Barta's bound for the XXZ model on a 13-site fragment of the body-centred cubic lattice

For 13 spins 1/2, H = Σ (SᵢˣSⱼˣ + SᵢʸSⱼʸ + 2 SᵢᶻSⱼᶻ) over 18 bonds: 1–2, 2–3, 3–4, 3–5, 3–6, 4–8, 4–9, 4–10, 5–9, 6–9, 6–10, 7–11, 8–11, 8–12, 8–13, 9–12, 9–13, 10–13. Bound the lowest energy E with total Sᶻ = 1/2, and the step from E to the lowest energy with Sᶻ = 3/2.

Bounds are rounded outwards (lower ones down, upper ones up) unless marked “about”, and the stars' minima are rounded down. Errors and the step's range come from the printed bounds.

Rotating the sublattice {1,3,7,8,9,10} by π about z (Marshall) makes every exchange element −1/2, so E ≥ min Hψ/ψ for any ψ > 0 on the 1716 configurations with 6 spins down. If a counts antiparallel bonds, ψ = 1 has Hψ/ψ = 9 − 1.5a. As a is at most 18 and averages 18×2×6×7/(13×12) = 126/13, −18 ≤ E ≤ −5.538.

Take ψ = tᵃ with t = 1.4. Exchanging an antiparallel bond's spins adds −½t^(the change in a) to the diagonal energy. The worst configuration at each a:
a | configurations | down spins of the worst | Hψ/ψ
18 | 1 | {1,3,7,8,9,10} | −9 − ½(2t⁻¹ + 6t⁻⁴ + 5t⁻⁵ + 4t⁻⁶ + t⁻⁷) ≥ −11.274
17 | 2 | {2,3,7,8,9,10} | −8 − ½(t + t⁻¹ + t⁻² + t⁻³ + 5t⁻⁴ + 4t⁻⁵ + 3t⁻⁶ + t⁻⁷) ≥ −10.764
16 | 5 | {2,3,8,9,10,11} | −7 − ½(2t + 2t⁻² + 2t⁻³ + 4t⁻⁴ + 3t⁻⁵ + 2t⁻⁶ + t⁻⁷) ≥ −10.255
15 | 16 | {2,5,7,8,9,10} | −6 − ½(t² + 1 + 2t⁻¹ + 2t⁻² + 3t⁻³ + 5t⁻⁴ + t⁻⁵) ≥ −9.995
14 | 29 | {1,5,7,8,9,10} | −5 − ½(t⁴ + t + t⁻¹ + 2t⁻² + 3t⁻³ + 5t⁻⁴ + t⁻⁵) ≥ −9.779
13 | 67 | {1,3,4,7,8,9} | −4 − ½(t⁵ + 4t⁻¹ + 6t⁻² + 2t⁻³) ≥ −10.013
12 | 142 | {1,3,4,7,9,10} | −3 − ½(t⁶ + t + 1 + 2t⁻¹ + 4t⁻² + 2t⁻³ + t⁻⁴) ≥ −10.195
11 | 279 | {1,3,4,7,8,10} | −2 − ½(t⁷ + 4 + 4t⁻¹ + 2t⁻²) ≥ −11.210
10 | 361 | {2,3,4,7,8,10} | −1 − ½(t⁷ + t² + 2t + 3 + 2t⁻¹ + t⁻²) ≥ −11.121
9 | 357 | {2,3,4,8,10,11} | −½(t⁷ + 2t² + 4t + 2) ≥ −11.031
8 | 263 | {1,5,6,7,9,12} | 1 − ½(t⁵ + 2t⁴ + 2t² + 3t) ≥ −9.591
7 | 135 | {2,3,4,6,7,10} | 2 − ½(4t⁴ + t³ + 2t) ≥ −8.456
6 | 45 | {2,3,5,6,9,12} | 3 − ½(4t⁴ + t³ + t) ≥ −6.756
5 | 12 | {1,2,3,4,6,10} | 4 − ½(4t⁴ + t³) ≥ −5.056
4 | 2 | {1,2,3,5,7,11} | 5 − ½(t⁵ + 2t⁴ + t³) ≥ −2.903
So E ≥ −11.274. Raising t worsens the row a = 11, and lowering it a = 18. Numerically, those values of a hold 1.7% and 58% of the true state's weight.

For comparison, a star of d bonds with Sᶻ = m has its lowest level at −Δ/4 − ½√((d+1)²/4 + (Δ² − 1)m²) if |m| ≤ (d − 1)/2, where Δ = 2 is the zz coupling. Its polarized states, at Δd/4, lie higher. H is the sum of the stars of 1, 3, 4 and 5 bonds around {1,3,7,8,9,10}, with the minima −0.5 − 2/4, −0.5 − ½√(2² + 3×1²), −0.5 − ½√(2.5² + 3×1.5²) and −0.5 − ½√(3² + 3×2²), so E ≥ −2×1 − 1.823 − 2×2.303 − 2.792 = −11.221.

The eigenvector certifies −10.26521 ≤ E ≤ −10.26520. Barta's and Rayleigh's bounds, each optimized, with parameters counted after symmetry and errors relative to that upper end:
  tᵃ (1 parameter): −11.262 (9.7%) and −9.406 (8.4%)
  a factor per bond and site (17 parameters, 0.2 s): −10.440 (1.7%) and −10.160 (1.0%)
  + pairs at distance 2 (31 parameters, 0.3 s): −10.365 (0.97%) and −10.237 (0.27%)
  + all pairs (42 parameters, 0.5 s): −10.343 (0.76%) and −10.245 (0.20%)
Rayleigh's best t is about 2.621, and at its unrounded value Barta's bound is about −438.2.

With 5 spins down, such functions give [−9.21, −9.063]. So by them alone the step lies between −9.21 + 10.245 = 1.035 and −9.063 + 10.343 = 1.28. That sector's eigenvector certifies [−9.11565, −9.11564], and the two eigenvectors narrow the difference to [1.14955, 1.14957].